Casimir bounds for Fe₁₅ as a triangle between two hexagons

All 15 sites are Fe³⁺ (s = 5/2). H = Σ J Sᵢ·Sⱼ over 24 bonds (model values, cm⁻¹):
J = 60 on 1–3, 1–5, 3–5, 7–9, 7–11, 9–11
J = 10 on the path 1–2–…–6, the path 7–8–…–12, 1–6, 2–13, 4–14, 6–15, 7–12, 8–13, 10–14, 12–15
Bound E₀, the lowest of its 4.7×10¹¹ energies, by splitting H into solvable pieces.

Bounds are rounded outwards (lower ones down, upper ones up). Gaps, the slack and its shares come from the printed numbers.

If H is a sum of pieces, E₀ is at least the sum of their lowest eigenvalues. S(A) sums the spins on the sites A, so S(A)² = Σ s(s+1) + 2Σ Sᵢ·Sⱼ. Two such spins of sizes a and b, coupled to c (written a ⊗ b → c), have S(A)·S(B) = [c(c+1) − a(a+1) − b(b+1)]/2. Images are under the 12 symmetries generated by (2 6)(3 5)(8 12)(9 11)(13 15), (1 3)(4 6)(7 9)(10 12)(14 15) and (1 7)(2 8)(3 9)(4 10)(5 11)(6 12).

Minimizing each bond, E₀ ≥ −18×10×(5/2)×(5/2 + 1) − 6×60×(5/2)×(5/2 + 1) = −4725. That would need S₁·S(2,3,5,6) = −4×8.75 = −35, below its minimum −27.5.

A star is a site with some of its neighbours. A linear program shares the couplings among stars:
  10 S₁·S(2,3,5) ≥ −10×(5/2)×(15/2 + 1) = −212.5 [12 images]
  10 S₁·S(3,5) ≥ −10×(5/2)×(5 + 1) = −150; likewise S₃·S(1,5), S₅·S(1,3), S₇·S(9,11), S₉·S(7,11) and S₁₁·S(7,9)
  10 S₁₃·S(2,8) ≥ −10×(5/2)×(5 + 1) = −150; likewise S₁₄·S(4,10) and S₁₅·S(6,12)
Pairs in several pieces get their full J: 6×10 = 60 on 1–3 (and pairs equivalent by symmetry). So E₀ ≥ −12×212.5 − 6×150 − 3×150 = −3900. No weights do better: ⟨Sᵢ·Sⱼ⟩ = −6.25 on 1–2, 1–6, 2–3, 3–4, 4–5, 5–6, 7–8, 7–12, 8–9, 9–10, 10–11, 11–12; −7.5 on 1–3, 1–5, 2–13, 3–5, 4–14, 6–15, 7–9, 7–11, 8–13, 9–11, 10–14, 12–15 obeys all such inequalities at this energy. But it makes S(1,3,5)² = 26.25 + 2×(−3×7.5) = −18.75, below its minimum 0.75.

Adding triangles:
  5 S(1,2,3)² ≥ 5×(1/2)×(3/2) = 3.75; likewise S(1,5,6)², S(3,4,5)², S(7,8,9)², S(7,11,12)² and S(9,10,11)²
  25 S(1,3,5)² ≥ 25×(1/2)×(3/2) = 18.75; likewise S(7,9,11)²
  10 S₁₃·S(2,8) ≥ −10×(5/2)×(5 + 1) = −150; likewise S₁₄·S(4,10) and S₁₅·S(6,12)
Pairs in several pieces get their full J: 50 + 10 = 60 on 1–3 (and pairs equivalent by symmetry). Subtract the squares' s(s+1) terms, 240×8.75 = 2100. So E₀ ≥ 6×3.75 + 2×18.75 − 3×150 − 2100 = −2490. Bicliques such as S(1,3)·S(2,5) gain nothing.

S(A)², S(B)² and S(A)·S(B) commute, so mixed pieces are solvable too, bonded or not:
  10 S(1,3)·S(2,5) + 10 S(1,3)² is least at 3 ⊗ 5 → 2: 10×(−18) + 10×12 = −60 [6 images]
  10 S(1,3,5)² ≥ 10×(1/2)×(3/2) = 7.5; likewise S(7,9,11)²
  10 S₁₃·S(2,8) ≥ −10×(5/2)×(5 + 1) = −150; likewise S₁₄·S(4,10) and S₁₅·S(6,12)
Pairs in several pieces get their full J: 2×20 + 2×10 = 60 on 1–3 (and pairs equivalent by symmetry). Subtract the squares' s(s+1) terms, 180×8.75 = 1575. So E₀ ≥ −6×60 + 2×7.5 − 3×150 − 1575 = −2370.

Any state's mean energy bounds E₀ from above. A collinear state with 2, 3, 4, 6, 7, 8, 10, 12 down frustrates 1–5, 2–3, 3–4, 7–8, 7–12, 9–11 and gives −4×375 − 14×62.5 + 4×62.5 + 2×375 = −1375. In a coupled state Sᵢ acts as gᵢS(A) (projection theorem), with g = 1 at first. Joining A to B adds the energy K times the product S(A)·S(B), where K = Σ J gᵢgⱼ over the bonds between them:
  Align S(2,8) to 5: g = 1/2.
  Align S(4,10) to 5: g = 1/2.
  Align S(6,12) to 5: g = 1/2.
  S₇ with S₁₁, 5/2 ⊗ 5/2 → 2: product (6 − 8.75 − 8.75)/2 = −5.75, K = 60, energy −345; g scales by 1/2 and 1/2.
  S₁ with S₅, 5/2 ⊗ 5/2 → 3: product (12 − 8.75 − 8.75)/2 = −2.75, K = 60, energy −165; g scales by 1/2 and 1/2.
  S(6,12) with S₁₅, 5 ⊗ 5/2 → 5/2: product (8.75 − 30 − 8.75)/2 = −15, K = 2×10×(1/2) = 10, energy −150; g scales by (30 − 15)/8.75 = 12/7 and −5/7.
  S₃ with S(6,12,15), 5/2 ⊗ 5/2 → 5: product (30 − 8.75 − 8.75)/2 = 6.25, K = 0, energy 0; g scales by 1/2 and 1/2.
  S(2,8) with S₁₃, 5 ⊗ 5/2 → 5/2: product (8.75 − 30 − 8.75)/2 = −15, K = 2×10×(1/2) = 10, energy −150; g scales by (30 − 15)/8.75 = 12/7 and −5/7.
  S(4,10) with S₁₄, 5 ⊗ 5/2 → 5/2: product (8.75 − 30 − 8.75)/2 = −15, K = 2×10×(1/2) = 10, energy −150; g scales by (30 − 15)/8.75 = 12/7 and −5/7.
  S(1,5) with S(3,6,12,15), 3 ⊗ 5 → 2: product (6 − 12 − 30)/2 = −18, K = 2×60×(1/2)×(1/2) + 2×10×(3/7)×(1/2) = 240/7, energy −4320/7; g scales by (12 − 18)/6 = −1 and 2.
  S(1,3,5,6,12,15) with S₉, 2 ⊗ 5/2 → 9/2: product (24.75 − 6 − 8.75)/2 = 5, K = 0, energy 0; g scales by (6 + 5)/24.75 = 4/9 and 5/9.
  S(1,3,5,6,9,12,15) with S(7,11), 9/2 ⊗ 2 → 5/2: product (8.75 − 24.75 − 6)/2 = −11, K = 2×60×(1/2)×(5/9) + 2×10×(8/21)×(1/2) = 260/7, energy −2860/7; g scales by (24.75 − 11)/8.75 = 11/7 and −4/7.
  S(2,8,13) with S(4,10,14), 5/2 ⊗ 5/2 → 5: product (30 − 8.75 − 8.75)/2 = 6.25, K = 0, energy 0; g scales by 1/2 and 1/2.
  S(1,3,5,6,7,9,11,12,15) with S(2,4,8,10,13,14), 5/2 ⊗ 5 → 5/2: product (8.75 − 8.75 − 30)/2 = −15, K = 2×10×(−22/63)×(3/7) + 2×10×(3/7)×(44/63) + 2×10×(−2/7)×(3/7) + 2×10×(3/7)×(55/63) = 1180/147, energy −5900/49.
So E₀ ≤ −345 − 165 − 3×150 − 4320/7 − 2860/7 − 5900/49 < −2106.1, with S = 5/2.

method | certified E₀ | relative gap to −2263.3
24 bonds | ≥ −4725.0 | 109%
+ 93 stars | ≥ −3900.0 | 72%
+ 8 triangles | ≥ −2490.0 | 10%
+ 6 bicliques | ≥ −2490.0 | 10%
11 pieces as above | ≥ −2370.0 | 4.7%
SDP, ⟨O†O⟩ ≥ 0 for O linear in the spins (15 moments, <0.1 s) | ≥ −2625.1 | 16%
SDP, O quadratic (547 moments, 1 s) | ≥ −2290.0 | 1.2%
collinear | ≤ −1375.0 | 39%
coupled | ≤ −2106.1 | 6.9%
matrix-product state (80 multiplets kept, S = 1/2, 11 s) | ≤ −2263.3 | 0

Uncertified ⟨Sᵢ·Sⱼ⟩, averaged over images, in the matrix-product state (coupled state in brackets): −2.96 (−2.00) on 1–2, −4.08 (−3.94) on 1–3, −7.34 (−7.50) on 2–13. The last split's slack, −2263.3 + 2370 = 106.7, divides among its pieces by how far their means in that state (from unrounded correlations) exceed their minima:
piece | mean | minimum | share with images
10 S(1,3)·S(2,5) + 10 S(1,3)² | −47.2 | −60 | 72%
10 S(1,3,5)² | 17.8 | 7.5 | 19%
10 S₁₃·S(2,8) | −146.9 | −150 | 9%